Lower bounds from spin-reflection positivity for a C₁₂H₁₀ hydrocarbon with one square and one hexagon in the Hubbard model

The molecule is C₁₂H₁₀, with the SMILES C=C1C=CC1=C1C=CC(=C)C=C1. Its 12 carbons, numbered in that order, have one π orbital each, and the 13 bonds are 1–2–…–10, 11–12, 2–5, 6–12 and 9–11. The Hamiltonian is H = −t Σ hᵢⱼ + U Σ nᵢ↑nᵢ↓, where hᵢⱼ = Σσ (c†ᵢσ cⱼσ + h.c.) hops along a bond. Here t = 1 and U = 1, so energies are in units of t.

E(M) is the lowest energy of this finite lattice model with 12 π electrons and Sᶻ = M, that is, with total spin at least M. We certify these energies and the spin gap.

Bounds are rounded outwards (lower ones down, upper ones up), unless marked ≈. Differences and percentages come from the printed numbers, and errors marked < are rounded up.

Atoms 1, 3, 5, 7, 9 and 12 form one sublattice, against six in the other, and we start from half the difference, M = 0. Exchange particles and holes for the down spins, with a sign on one sublattice. A state becomes a 924×924 matrix W, indexed by the occupations a of six up electrons and b of six down holes. H acts as L(W) = TW + WT + D∘W, where T is the spinless hopping, ∘ multiplies entries, and D(a, b) = 6 − a·b. The cross term is minus a Gram matrix.

Replacing a Hermitian W by |W| can't raise that term and changes no other, so some lowest state has W₀ ⪰ 0 (Lieb). If W ≻ 0 and L(W) ⪰ eW, then E(0) tr(W₀W) = tr(W₀L(W)) ≥ e tr(W₀W). This matrix form of Barta's bound needs only 924×924 factorizations for 853,776 amplitudes. The Hückel levels are ±2.382, ±2.014, ±1.335, ±1, ±0.657 and ±0.238. W = 1 has L(W) = 2T, so the lowest six give e ≈ 2×(−7.626) = −15.252. The best determinant found gives −12.25118 and a converged Lanczos vector −12.50907. Errors below are measured from the latter, as shares of the correlation energy between the two, 0.25789.

The matrix exp(−βT) is a projected spin-density-wave state, and multiplying its entries by exp(−gD), a Gutzwiller factor, keeps it positive. With tr W² = 1 and δ = 10⁻⁷ added to the diagonal, the largest e and the Rayleigh quotient bracket E(0) (a dash is below −100):

β | g = 0 | g = 0.05 | g = 0.1 | g = 0.2 | g = 0.3
0.3 | [−13.8, −6.9] | [−13.8, −6.7] | [−13.9, −6.5] | [−14.0, −6.0] | [−14.1, −5.5]
0.5 | [−13.24, −9.4] | [−13.29, −9.2] | [−13.34, −9.0] | [−13.45, −8.6] | [−13.6, −8.1]
0.7 | [−12.99, −10.7] | [−13.00, −10.6] | [−13.05, −10.5] | [−13.15, −10.1] | [−13.26, −9.7]
1.5 | [–, −12.14] | [−37, −12.18] | [−17.0, −12.19] | [−12.70, −12.12] | [−12.81, −11.96]
3 | [–, −12.30] | [−53, −12.38] | [−29, −12.442] | [−25, −12.474] | [−23, −12.39]
10 | [–, −12.25] | [–, −12.34] | [–, −12.412] | [–, −12.461] | [–, −12.40]

The best lower bound here, at β = 1.5 and g = 0.2, errs by 74%, and the best upper bound, at β = 3 and g = 0.2, by 14%. The latter state's own lower bound is worse than that of W = 1. Lanczos vectors grown from W = 1 needn't be positive, so δ is tuned for their lower bounds.

steps | least eigenvalue of W | δ | E(0) ≥ | error | E(0) ≤ | error
4 | −0.04 | 0.1 | −13.88 | 532% | −9.465 | >1000%
8 | −0.01 | 0.03 | −12.73 | 86% | −12.080 | 166%
12 | −0.02 | 0.1 | −13.10 | 229% | −12.467 | 16%
16 | −0.002 | 0.1 | −13.51 | 388% | −12.5063 | 1.1%
24 | −10⁻⁴ | 0.001 | −12.76 | 97% | −12.50906 | 0.0039%
32 | −3×10⁻⁶ | 3×10⁻⁵ | −12.5153 | 2.4% | −12.50907 | <0.004%

After 77 Lanczos steps, W's eigenvalues begin 0.956, 0.204, 0.124, 0.082 and 0.082, and 77 of the 924 are below 10⁻⁷. With δ = 10⁻⁷ it proves −12.50909 ≤ E(0) ≤ −12.50907, in 9.1 s. Other sectors go the same way.

M | size of W | free electrons | E(M) ≥ | E(M) ≤ | E(M) − E(M − 1)
0 | 924 | −15.252 | −12.5091 | −12.5090 | –
1 | 792 | −14.776 | −12.1817 | −12.1816 | [0.3273, 0.3275]
2 | 495 | −13.462 | −11.1591 | −11.1590 | [1.0225, 1.0227]
3 | 220 | −11.462 | −9.5002 | −9.5001 | [1.6588, 1.6590]
4 | 66 | −8.792 | −7.2612 | −7.2611 | [2.2389, 2.2391]
5 | 12 | −4.764 | −3.9407 | −3.9406 | [3.3204, 3.3206]
6 | 1 | 0.000 | 0.0000 | 0.0000 | [3.9406, 3.9407]

So the ground state is a singlet, and the lowest state of higher spin is 0.3273 to 0.3275 above it, against 0.476 for free electrons.